BeB⁸⁺ at a bond length of 0.4: from a local energy fitted at a few configurations to a proof

An electron moves around two fixed nuclei on the z axis: A, of charge 5, at z = −0.2, and B, of charge 4, at z = 0.2. The boron nucleus is A, not B. The electron's distances are a from A and b from B. E is the ground-state energy. In atomic units, without the constant Coulomb energy between A and B,
  H = −∇²/2 + V, with V = −5/a − 4/b.
A large variational calculation gives E ≈ −23.6986 (computed), and the continuum starts at 0. The task is to prove a lower bound without a basis set.

Use the prolate spheroidal coordinates λ = 5(a + b)/2 and μ = 5(a − b)/2, and let p = λ² − μ², so that λ ≥ 1, −1 ≤ μ ≤ 1 and V = 5μ/p − 45λ/p. The lowest state is unique and has no nodes, so it is a function of λ and μ. With Δ = ∇²,
  |∇λ|² = 25(λ² − 1)/p, |∇μ|² = 25(1 − μ²)/p, ∇λ·∇μ = 0, Δλ = 50λ/p, Δμ = −50μ/p.

The local energy of φ = exp(−S) is
  W = Hφ/φ = V + ΔS/2 − |∇S|²/2.
For any state ψ of this form, integration by parts gives ⟨ψ|H − W|ψ⟩ = ∫|∇ψ − ψ∇φ/φ|²/2 ≥ 0, so E ≥ inf W (Barta's inequality). Here S must be finite inside the region. It may have cusps, but no kink across a surface, which would add a delta function to W. It is easy to choose the coefficients that maximize the lowest W on a sample of configurations, but that proves nothing, since the optimum tends to push W down wherever it is not sampled. So minimize W numerically to find a counterexample, a simple configuration where W is lower, add it to the sample, and optimize again. The coefficients are rounded one at a time, optimizing the rest again. Rounding can lower W a little. The final bound is a round number just below inf W, and its gap to E comes from the printed numbers. Where W can diverge, the constraint is that its leading coefficient is not negative. Limits are for ε → 0⁺.

Take S = αλ + βμ + γ ln(4 − μ) + δλ/(2 + λ) + η ln(1.5 − μ), for which
  W = 5(5α − 9)λ/p + 5(1 − 5β)μ/p + 25δλ/(p(2 + λ)) − 25δ(λ² − 1)/(p(2 + λ)²) − 25δλ²/(p(2 + λ)²) + 25δλ(λ² − 1)/(p(2 + λ)³) + 25ημ/(p(1.5 − μ)) − 25η(1 − μ²)/(2p(1.5 − μ)²) + 25γμ/(p(4 − μ)) − 25γ(1 − μ²)/(2p(4 − μ)²) − 25(α + δ/(2 + λ) − δλ/(2 + λ)²)²(λ² − 1)/(2p) − 25(1 − μ²)(β − η/(1.5 − μ) − γ/(4 − μ))²/(2p).
The last three terms of S were picked by scanning about 40 simple ones, with constants sized from the variational wave function. That scan already optimized S over all configurations, and proved E ≥ −23.876 with
  S = 1.3461λ + 3.1038μ + 12 ln(4 − μ) − 0.55λ/(2 + λ) − 0.26 ln(1.5 − μ).
Here the coefficients are found again from a sample, and the known optimum's gap to E sets how finely to round, and when to stop.

Begin with a sample of typical configurations, drawn at random from the variational wave function and moved to the nearest points of a coarse grid:
  λ = 2, μ = −0.5 (0.30 from A): W = −10α² − 5αδ/2 − 5β²/2 + 10βγ/9 + 5βη/2 − 10γ²/81 − 5γη/9 − 5δ²/32 − 5η²/8 + 40α/3 + 10β/3 − 70γ/81 + 25δ/24 − 55η/24 − 74/3
  λ = 1.5, μ = −0.5 (0.20 from A): W ≈ −35 + 18.75α + 6.25β − 1.6204γ + 2.3324δ − 4.2969η − (2.7951α + 0.45634δ)² − (2.1651β − 0.48113γ − 1.0825η)²
  λ = 1.2, μ = −1 (on the axis, 0.040 from A): W ≈ −134.091 + 68.1818α + 56.8182β − 11.3636γ + 11.7909δ − 22.7273η − (3.53553α + 0.690534δ)²
  λ = 1.5, μ = 0.5 (0.20 from B): W ≈ −32.5 + 18.75α − 6.25β + 1.40306γ + 2.33236δ + 1.5625η − (2.79508α + 0.45634δ)² − (2.16506β − 0.61859γ − 2.16506η)²
  λ = 1.2, μ = −0.5 (0.14 from A): W ≈ −47.479 + 25.21α + 10.504β − 2.7233γ + 4.3597δ − 7.2216η − (2.1498α + 0.41989δ)² − (2.8068β − 0.62373γ − 1.4034η)²
  λ = 1.5, μ = −1 (on the axis, 0.10 from A): W ≈ −58 + 30α + 20β − 4γ + 3.7318δ − 8η − (3.5355α + 0.57723δ)²

Round 1. The best coefficients for the sample are about η = −1.5, δ = −14, γ = 6.93, β = 1.671 and α = 3.4357, and the lowest W in it is then −20.779. That is above the computed E, so W must be lower somewhere else.
A counterexample is λ = 1 + ε, μ = 1 (at B), where
  εW → 25α/2 − 25β/2 + 25γ/6 + 25δ/9 + 25η − 20.
With these coefficients that is −45, so W → −∞. Add it to the sample.

Round 2. The best coefficients for the sample are about η = 2.6, δ = −15.99, γ = −14.06, β = −0.884 and α = 3.756, and the lowest W in it is then −21.092. That is above the computed E, so W must be lower somewhere else.
A counterexample is λ = 1, μ = ε − 1 (at A), where
  εW → 25α/2 + 25β/2 − 5γ/2 + 25δ/9 − 5η − 25.
With these coefficients that is −11, so W → −∞. Add it to the sample.

Round 3. The best coefficients for the sample are about η = 0.38, δ = −5.07, γ = 8.18, β = 2.837 and α = 2.078, and the lowest W in it is then −23.302. That is above the computed E, so W must be lower somewhere else.
A counterexample is λ = 1, μ = 0.99 (between A and B, 0.0020 from B), where
  W ≈ −2012.56 + 1256.28α − 1243.72β + 411.816γ + 279.174δ + 2390.61η − (3.53553β − 1.1746γ − 6.93242η)².
With these coefficients that is −73.7. Add it to the sample.

Round 4. The best coefficients for the sample are about η = 0.4, δ = −5, γ = 8.19, β = 2.842 and α = 2.0672, and the lowest W in it is then −23.323. That is above the computed E, so W must be lower somewhere else.
A counterexample is λ = 1/ε + 1, μ = 0 (far away, in the midplane), where
  W → −25α²/2.
With these coefficients that is −53.4. Add it to the sample.

Round 5. The best coefficients for the sample are about η = −0.219, δ = −0.77, γ = 11.54, β = 3.015 and α = 1.3775, and the lowest W in it is then −23.723.
A counterexample is λ = 1, μ = −0.9 (between A and B, 0.020 from A), where
  W ≈ −260.53 + 131.58α + 118.42β − 24.688γ + 29.24δ − 51.512η − (3.5355β − 0.72154γ − 1.4731η)².
With these coefficients that is −25.42. Add it to the sample.

Round 6. The best coefficients for the sample are about η = −0.236, δ = −0.769, γ = 11.86, β = 3.089 and α = 1.379, and the lowest W in it is then −23.771.
A counterexample is λ = 1, μ = 0.5 (between A and B, 0.10 from B), where
  W ≈ −56.6667 + 33.3333α − 16.6667β + 3.7415γ + 7.40741δ + 4.16667η − (3.53553β − 1.01015γ − 3.53553η)².
With these coefficients that is −24.539. Add it to the sample.

Round 7. The best coefficients for the sample are about η = −0.257, δ = −0.55, γ = 11.88, β = 3.0668 and α = 1.3431, and the lowest W in it is then −23.797.
A counterexample is λ = 1, μ = −0.8 (between A and B, 0.040 from A), where
  W ≈ −136.1111 + 69.44444α + 55.55556β − 12.11661γ + 15.4321δ − 26.51754η − (3.535534β − 0.7365696γ − 1.537189η)².
With these coefficients that is −24.268. Add it to the sample.

Round 8. The best coefficients for the sample are about η = −0.27, δ = −0.55, γ = 12.13, β = 3.125 and α = 1.3445, and the lowest W in it is then −23.832.
A counterexample is λ = 1, μ = −0.7 (between A and B, 0.060 from A), where
  W ≈ −95.098 + 49.0196α + 34.3137β − 7.86666γ + 10.8932δ − 18.1798η − (3.53553β − 0.752241γ − 1.60706η)².
With these coefficients that is −24.025. Add it to the sample.

Round 9. The best coefficients for the sample are about η = −0.24, δ = −0.56, γ = 11.64, β = 3.025 and α = 1.35, and the lowest W in it is then −23.839.
A counterexample is λ = 3, μ = 1 (on the axis, 0.40 from B), where
  W = −25α²/2 − 2αδ − 2δ²/25 + 75α/8 − 25β/8 + 25γ/24 + 7δ/20 + 25η/4 − 65/4.
With these coefficients that is −23.912. Add it to the sample.

Round 10. The best coefficients for the sample are about η = −0.25, δ = −0.51, γ = 11.73, β = 3.037 and α = 1.3404, and the lowest W in it is then −23.837.
A counterexample is λ = 1.1, μ = 1 (on the axis, 0.020 from B), where
  W ≈ −211.9048 + 130.9524α − 119.0476β + 39.68254γ + 25.575δ + 238.0952η − (3.535534α + 0.7358031δ)².
With these coefficients that is −24.057. Add it to the sample.

Round 11. The best coefficients for the sample are about η = −0.25, δ = −0.51, γ = 11.75, β = 3.041 and α = 1.3406, and the lowest W in it is then −23.841.
A counterexample is λ = 1.3, μ = −0.8 (0.10 from A), where
  W ≈ −59.5238 + 30.9524α + 19.0476β − 4.15427γ + 4.77025δ − 9.09173η − (2.86606α + 0.526365δ)² − (2.0702β − 0.431291γ − 0.900086η)².
With these coefficients that is −23.960. Add it to the sample.

Round 12. The best coefficients for the sample are about η = −0.257, δ = −0.54, γ = 11.91, β = 3.08 and α = 1.3455, and the lowest W in it is then −23.850.
A counterexample is λ = 2, μ = −0.7 (0.26 from A), where
  W ≈ −26.6382 + 14.245α + 4.98575β − 1.14302γ + 1.11289δ − 2.64151η − (3.2686α + 0.408575δ)² − (1.34768β − 0.28674γ − 0.612581η)².
With these coefficients that is −23.898. Add it to the sample.

Round 13. The best coefficients for the sample are about η = −0.27, δ = −0.55, γ = 12.2, β = 3.147 and α = 1.346, and the lowest W in it is then −23.872.
A counterexample is λ = 1, μ = −0.64 (between A and B, 0.072 from A), where
  W ≈ −81.6396 + 42.3442α + 27.1003β − 6.42117γ + 9.40982δ − 15.3932η − (3.53553β − 0.761969γ − 1.65212η)².
With these coefficients that is −23.899. Add it to the sample.

Round 14. The best coefficients for the sample are about η = −0.26, δ = −0.55, γ = 12.01, β = 3.107 and α = 1.346, and the lowest W in it is then −23.871.
No configuration is much lower now. With S = 1.346λ + 3.107μ + 12.01 ln(4 − μ) − 0.55λ/(2 + λ) − 0.26 ln(1.5 − μ), the inequality W ≥ −23.88, with its denominators cleared, was verified rigorously for all configurations by Bernstein subdivision. That proves E ≥ −23.88, which leaves a gap of 0.18 to the computed E. This bound is worse than the −23.876 that the scan had already proved. Without rounding, the lowest W in the sample could reach −23.868 (computed). So no coefficients can give more than about that, and the rest of the gap needs more terms.